Weighted clusters for the spin-1 bilinear-biquadratic model on the kagome lattice, J = −1, b = 2

Spins 1 sit on the infinite kagome lattice (3.6.3.6). Its 2D cell has three sites (A1 to A3), and A2(0,1) is A2 shifted by (0,1) cells. Each cell's six bonds are equivalent, with J = −1: A1–A2, A1–A2(0,1), A1–A3, A1–A3(−1,1), A2–A3, A2–A3(−1,0).
H = Σ J [Sᵢ·Sⱼ + b (Sᵢ·Sⱼ)²] counts each bond once, with b = 2 and ħ = 1. Bound the ground-state energy per site, e.

Bounds are rounded outwards (lower ones down, upper ones up), and a tiny safety margin can shift even round values. Gaps and percentages come from the printed numbers.

Let c be the mean of ⟨S·S⟩ over the bonds and q that of ⟨(S·S)²⟩ over the bonds. Then e = −2c − 4q. One bond has S·S = −2, −1, 1 at total spin 0, 1, 2, with levels −6, −1, −3. Term by term, e ≥ −2 × 6 = −12.0000.

Any state bounds e from above. These repeat a unit along the given cell vectors, perhaps with commuting or disjoint gates on top, so that interval arithmetic can evaluate them on the infinite lattice.
optimized unit | repeated by | e ≤
three unentangled spins | (1,0) (0,1) | −8 + 10⁻⁶
two 9-site clusters | (2,−2) (1,2) | −8.2800
two 9-site clusters joined by five 3-site gates | (2,−2) (1,2) | −8.4094

For Anderson's cluster bound, spread one cell's total couplings, −6 for c and −12 for q, over the matching terms in a cluster, to make an operator W. Averaged over its symmetry copies, ⟨W⟩ = 3e in the ground state, so e ≥ λ/3 for its lowest eigenvalue λ. The weights can be tuned, and other terms added with weights that cancel over equivalent places, since neither changes that average. These are six of 33 clusters tried with tuned weights, each the best trade-off of bound and simplicity in its size range, except III, picked as a weaker contrast:
I, a triangle: A1, A2, A3
II, A1 with its four neighbours: A1, A2, A3, A2(0,1), A3(−1,1)
III, a hexagon: A1, A3, A2(1,0), A1(1,0), A3(0,1), A2(0,1)
IV, a triangle with four of its six neighbours: A1, A2, A3, A1(1,−1), A3(−1,1), A2(1,0), A2(0,1)
V, A1 with its four neighbours and three further sites: A1, A2, A3, A2(0,1), A3(−1,1), A2(−1,1), A1(−1,1), A3(−1,0)
VI, a triangle with its six neighbours: A1, A2, A3, A1(0,−1), A2(1,0), A2(0,1), A3(−1,0), A1(1,−1), A3(−1,1)

The table has certified lower bounds on e, with the number of free weights in brackets. The gap is from a row's best bound to the best trial state's energy, relative to 3.0761, that state's depth below the infinite-temperature energy −16/3.
cluster | sites | bonds | equal weights | tuned weights | added pair terms | added four-site terms | gap | seconds
I | 3 | 3 | −9.3334 | none free | none free | not run | 30% | <0.1
II | 5 | 6 | −9.0672 | −8.8720 (2) | none free | none free | 15% | 0.3
III | 6 | 6 | −9.4022 | none free | none free | none free | 32% | 0.1
IV | 7 | 9 | −8.9607 | −8.7232 (8) | −8.6929 (12) | −8.6895 (21) | 9.1% | 1
V | 8 | 10 | −8.9963 | −8.7228 (18) | −8.6735 (44) | −8.6696 (160)* | 8.5% | 50
VI | 9 | 12 | −8.9150 | −8.6462 (4) | none free | not run | 7.7% | 3
A * marks a search that stopped early. On VI, tuned weights close 53% of the gap from −8.9150 and added pair terms none. The 5 sites of II beat the 6 of III by 0.5302.

Number the sites of VI from 1 to 9. Each row's terms share its weight evenly.
for | terms | equal weight | mean in a ground state of that W | tuned weight
c | 1–2, 1–3, 2–3 | −1.5 | −0.369 | −1.6
c | 1–6, 1–9, 2–4, 2–7, 3–5, 3–8 | −3 | −0.389 | −6.5
c | 4–7, 5–8, 6–9 | −1.5 | −1.085 | 2.1
q | 1–2, 1–3, 2–3 | −3 | 2.271 | −4.8
q | 1–6, 1–9, 2–4, 2–7, 3–5, 3–8 | −6 | 2.337 | −9.3
q | 4–7, 5–8, 6–9 | −3 | 3.085 | 2.1
Equal weights let q be 2.271 on 1–2 but 3.085 on the equivalent 4–7. Tuning gives these two terms the weights −1.6 and 0.70, and both means become 2.366 in a mixture of the tuned W's lowest states. For total Sᶻ = 0, 1, 2, 3, 4, W's lowest levels are −25.9403, −25.9403, −25.8075, −25.6614, −24.9512, and no other sector goes below the least of them. With these rounded weights, interval Cholesky factorization proves W ≥ −25.9404, so e ≥ −8.6468. The table's −8.6462 comes from a separate certificate, with the weights tuned to seven decimals.

The best lower bound is the table's entry for VI with tuned weights, whose certificate isn't printed. So −8.6462 ≤ e ≤ −8.4094, which is 0.4094 to 0.6462 below the unentangled state's −8. Diagonalizing 12 sites with periods (2,−2) (1,1) gives an uncertified −8.5992.
uncertified mean | optimum of cluster VI | best trial state | difference × coefficient in e
c | −0.4084 | −0.3443 | −0.1282
q | 2.3658 | 2.2745 | 0.3652
The last column adds up to 0.2370, which differs from cluster VI's gap of 0.2368 owing to rounding.

Retuning cluster V, without added terms, at other values of b gives these bounds, beside its uncertified means:
b | e ≥ | c | q
0.5 | −3.0001 | 1.00 | 1.00
1 | −4.0001 | 0.08 | 1.92
1.5 | −6.3381 | −0.39 | 2.37
2.5 | −11.1233 | −0.45 | 2.40
3 | −13.5307 | −0.46 | 2.41
4 | −18.3549 | −0.48 | 2.41
Used as a trial state at another b, the original ground state has energy e + (−2q)(b − 2), which can't be below that row's bound. Since e ≤ −8.4094, b = 4 gives q ≤ (−18.3549 + 8.4094)/(−4) ≤ 2.487 and b = 1 gives q ≥ (−4.0001 + 8.4094)/2 ≥ 2.204.